A lower bound from overlapping impurity models for a C₁₄H₁₄ anion with one hexagon in the Hubbard model

The neutral parent is C₁₄H₁₄, with the SMILES [CH2]C(=CC=C)C=C1C([CH2])=CC=CC1=C. Its 14 carbons, numbered in that order, have one π orbital each, and the 14 bonds are 1–2–3–4–5, 6–7–8–9, 10–11–12–13–14, 2–6, 7–13 and 8–10. The Hamiltonian is H = −t Σ hᵢⱼ + U Σ nᵢ↑nᵢ↓, where hᵢⱼ = Σσ (c†ᵢσ cⱼσ + h.c.) hops along a bond. Here t = 1 and U = 1.5, so energies are in units of t.

We bound E₀, the lowest energy of this finite lattice model with 15 π electrons, by writing H as small impurity models plus free electrons.

Bounds are rounded outwards (lower ones down, upper ones up). Gaps and their percentages come from the printed numbers.

The Hückel levels are ±2.315, ±1.893, ±1.414, ±1.328, ±1.067, ±0.395 and 0 (twice), so 15 free electrons leave an open shell, with three in the two orbitals at 0. The best determinant found gives −10.944 and a matrix-product state of bond dimension 320 gives E₀ ≤ −11.421. The difference, 0.477, serves as the correlation energy.

Let P be the spin-summed density matrix of free electrons at a temperature τ. For τ = 0.3, the best of seven tried for single atoms, the chemical potential is 0.16 and the occupations, each rounded from its full value, are over 1.99 (×2), 1.99 (×2), 1.97, 1.73, 1.26 (×2), 0.63, 0.09, 0.04, 0.03, 0.01 and under 0.01. In P, atom i is tied to just one other orbital, its bath fᵢ ∝ Σ Pᵢⱼcⱼ over j ≠ i. Since 1.5n↑n↓ = 0.75(n − 1)² + 0.75(n − 1), we take from H, for each atom, the two-orbital piece 0.75(nᵢ − 1)² − vΣσ(c†ᵢσfᵢσ + h.c.) + a(nᵢ − 1) + b(Σσ f†ᵢσfᵢσ − 1), with fᵢ normalized. What remains has no interaction, and the lowest energies of all the parts add up to a lower bound, although the fᵢ overlap. A piece's lowest energy is taken over all electron numbers. Below, fᵢ is row i of 100P, rounded and without its smallest entries, for the first of the equivalent atoms; v, a and b are tuned; and the slack is the piece's mean in the symmetry-averaged trial state less its bound.

atoms | fᵢ ∝ | v | a | b | energy ≥ | slack
1 | 64c₂ − 15c₇ − 14c₄ − 7c₃ − 6c₆ + 6c₉ + 6c₁₄ + 5c₅ | 0.18 | −0.32 | −0.05 | −0.1569 | 0.088
2 | 64c₁ + 50c₃ + 49c₆ − 14c₅ − 7c₈ − 7c₁₃ + 4c₁₁ | 0.62 | −0.43 | −0.33 | −0.9226 | 0.034
3 | 60c₄ + 50c₂ − 10c₅ − 10c₇ − 7c₁ + 4c₉ + 4c₁₄ − 3c₆ | 0.26 | −0.28 | 0.01 | −0.2839 | 0.109
4 | 74c₅ + 60c₃ − 14c₁ − 10c₆ | 0.74 | −0.33 | −0.18 | −1.1563 | 0.028
5 | 74c₄ − 14c₂ − 10c₃ + 5c₁ + 5c₇ + 3c₆ | 0.23 | −0.3 | −0.05 | −0.2308 | 0.083
6 | 60c₇ + 49c₂ − 16c₉ − 16c₁₄ − 10c₄ − 6c₁ − 6c₁₀ − 6c₁₂ − 3c₃ + 3c₅ − 3c₈ + 3c₁₁ − 3c₁₃ | 0.28 | −0.25 | −0.11 | −0.3032 | 0.088
7 | 60c₆ + 45c₈ + 45c₁₃ − 16c₁₁ − 15c₁ − 10c₃ + 5c₅ − 5c₉ − 5c₁₄ | 0.39 | −0.2 | −0.1 | −0.4928 | 0.060
8, 13 | 65c₉ + 52c₁₀ + 45c₇ − 17c₁₂ − 7c₂ − 4c₁₄ − 3c₆ | 0.64 | −0.28 | −0.2 | −0.9602 | 0.043
9, 14 | 65c₈ − 16c₆ − 13c₁₁ − 7c₁₀ + 6c₁ + 6c₁₂ − 5c₇ + 4c₃ − 4c₁₃ | 0.2 | −0.33 | −0.08 | −0.1845 | 0.108
10, 12 | 64c₁₁ + 52c₈ − 17c₁₃ − 7c₉ − 6c₆ − 6c₁₂ + 6c₁₄ | 0.3 | −0.24 | −0.04 | −0.3414 | 0.118
11 | 64c₁₀ + 64c₁₂ − 16c₇ − 13c₉ − 13c₁₄ + 4c₂ + 3c₆ | 0.49 | −0.29 | −0.18 | −0.6771 | 0.039

The 14 pieces add up to at least −7.1958. H's one-body matrix less theirs has eigenvalues e = −0.959, −0.453, −0.061, −0.058, 0.297, 0.386, 0.389 (twice), 0.391, 0.597, 0.786, 0.877, 1.393 and 1.754, and the remainder is Σ e(n − 1) over those orbitals, plus (U/2)(15 − 14) = 0.75. With 15 electrons Σ e(n − 1) is at least −6.258, so E₀ ≥ 0.75 − 6.258 − 7.1958 = −12.7038. The 14 pieces' slacks add up to 1.067, which is 83% of the 1.2828 between this and the upper bound.

With P unrounded, τ sets how far the baths reach. A piece can also be a bond with its baths (orthogonalized to it and each other), any one-body terms and tuned shares of U. Each bound is found and verified in about 0.2 s for atoms and 0.8 s for bonds, and gaps are shares of the correlation energy.

τ | neighbours' share of Σ Pᵢⱼ², i ≠ j | E₀ ≥ from 14 atoms | gap | E₀ ≥ from 14 bonds | gap
0.1 | 87% | −12.762 | 281% | −11.965 | 114%
0.2 | 91% | −12.711 | 270% | −11.979 | 117%
0.3 | 93% | −12.702 | 269% | −11.972 | 116%
0.5 | 96% | −12.751 | 279% | −11.942 | 109%
0.7 | 98% | −12.828 | 295% | −11.942 | 109%
1 | 99% | −12.930 | 316% | −11.970 | 115%
2 | 99.9% | −13.064 | 344% | −12.052 | 132%

At τ = 0.7, the 18 connected triples with their baths (up to six orbitals, 45 s) give E₀ ≥ −11.772, a gap of 74%. Without baths, the bounds and gaps are −15.324 (818%) for atoms, −14.071 (556%) for bonds, −13.034 (338%) for triples and −12.224 (168%) for connected sets of four. At best, −11.772 ≤ E₀ ≤ −11.421. At other U, the best of those temperatures give:

U | best determinant | E₀ ≤ | τ | E₀ ≥ from atoms | gap | τ | E₀ ≥ from bonds | gap
0.5 | −14.839 | −14.903 | 0.1 | −15.219 | 494% | 0.1 | −15.019 | 181%
1 | −12.872 | −13.123 | 0.1 | −13.885 | 304% | 0.1 | −13.405 | 112%
2 | −9.119 | −9.958 | 0.5 | −11.532 | 188% | 0.7 | −10.551 | 71%
4 | −3.349 | −4.960 | 1 | −7.447 | 154% | 1 | −5.988 | 64%
8 | 3.510 | 1.884 | 2 | −1.346 | 199% | 2 | 0.354 | 94%